Spectral gap of a quantum graph with 13 vertices and 15 wires

The wires are AB, AC, AD, BC, BE, CI, DF, DG, EH, FK, GL, HM of length 1; BG, EJ, FH of length 3. The Hamiltonian is −d²/dx², with ψ continuous and outgoing slopes that add up to zero at each vertex, so λ₁ = 0. Bound the gap λ₂. Does deleting a wire raise it or lower it?

Bounds are rounded outwards (lower ones down, upper ones up). Percentages and ratios come from the printed bounds.

Cutting CI, EJ, FK, GL or HM disconnects the graph, so rearrangement compares it only with an interval of the same length 21 (Nicaise): λ₂ ≥ π²/441 ≥ 0.0223.

From above, take ψ linear on each wire, with A = −2, B = −1, C = −2, D = −3, E = 3, F = −2, G = −4, H = 3, I = −2, J = 10, K = −2, L = −4, M = 3.

wire | ℓ | ∫ψ′² | ∫ψ | ∫ψ²
AB | 1 | 1 | −3/2 | 7/3
AC | 1 | 0 | −2 | 4
AD | 1 | 1 | −5/2 | 19/3
BC | 1 | 1 | −3/2 | 7/3
BE | 1 | 16 | 1 | 7/3
BG | 3 | 3 | −15/2 | 21
CI | 1 | 0 | −2 | 4
DF | 1 | 1 | −5/2 | 19/3
DG | 1 | 1 | −7/2 | 37/3
EH | 1 | 0 | 3 | 9
EJ | 3 | 49/3 | 39/2 | 139
FH | 3 | 25/3 | 3/2 | 7
FK | 1 | 0 | −2 | 4
GL | 1 | 0 | −4 | 16
HM | 1 | 0 | 3 | 9
all | 21 | 146/3 | −1 | 245

With its mean removed, λ₂ ≤ (146/3)/(245 − (−1)²/21) = 511/2572 ≤ 0.1987.

On all such functions, ∫ψ′² − 0.18∫ψ² has the diagonal (2.82, 2.973, 2.82, 2.82, 2.033, 2.033, 2.033, 2.033, 0.94, 0.1533, 0.94, 0.94, 0.94) and the off-diagonals −1.03 for ℓ = 1 and −0.4233 for ℓ = 3. Of its pivots 2.82, 2.60, 1.68, 2.19, 1.39, 1.53, 0.941, 0.778, −0.776, 0.198, 0.344, 0.356, 0.229, one is negative, so these functions' gap exceeds 0.18. The rest of a general ψ vanishes at the vertices, adds its energy without a cross term, and costs at least π²/9. By Cauchy–Schwarz, 1/λ₂ ≤ 1/0.18 + 9/π², so λ₂ ≥ 0.1546. Dividing the wires into equal elements, the same two arguments give:

length | nodes | lower | upper | width/upper | time
1 | 19 | 0.1771 | 0.1805 | 1.9% | 1 ms
1/2 | 40 | 0.17761 | 0.17842 | 0.45% | 3 ms
1/4 | 82 | 0.17772 | 0.17793 | 0.12% | 4 ms
1/8 | 166 | 0.177747 | 0.177798 | 0.029% | 20 ms

On a wire of length ℓ, a solution of energy k² is fixed by its end values, which allows an exact count. The number of levels below k² is Σ⌊kℓ/π⌋ plus the number of negative Gaussian pivots of the vertex matrix with diagonal Σ cot kℓ and off-diagonals −1/sin kℓ.

Here every kℓ is below π, so only the pivots count.

k | pivots, A to M | count
0.42161 | 6.69, 6.11, 3.98, 5.19, 3.22, 3.58, 2.08, 1.55, −2.64, 0.392, 0.664, 0.465, 0.00014 | 1
0.42162 | 6.69, 6.11, 3.97, 5.19, 3.22, 3.58, 2.08, 1.55, −2.64, 0.392, 0.664, 0.465, −0.00069 | 2

The count alone gives 0.1777549 ≤ λ₂ ≤ 0.1777635, and its lower bound is 8.0 times the first one.

Deleting a wire removes both a connection and some length. The same count is repeated for each wire that lies on a loop.

deleted | trial ψ at its vertices | new λ₂ ≥ | new λ₂ ≤ | change of midpoint
FH | −2, 3 | 0.13280 | 0.13281 | −25%
BE | −1, 3 | 0.050598 | 0.050599 | −72%
BG | −1, −4 | 0.17411 | 0.17412 | −2.1%
AB | −2, −1 | 0.16788 | 0.16789 | −5.6%
AD | −2, −3 | 0.14344 | 0.14345 | −19%
BC | −1, −2 | 0.17029 | 0.17030 | −4.2%
DF | −3, −2 | 0.084902 | 0.084903 | −52%
DG | −3, −4 | 0.13718 | 0.13719 | −23%
AC | −2, −2 | 0.17814 | 0.17815 | +0.22%
EH | 3, 3 | 0.086290 | 0.086291 | −51%

Among these, the largest rise is 0.22%, for AC, and the largest fall is 72%, for BE.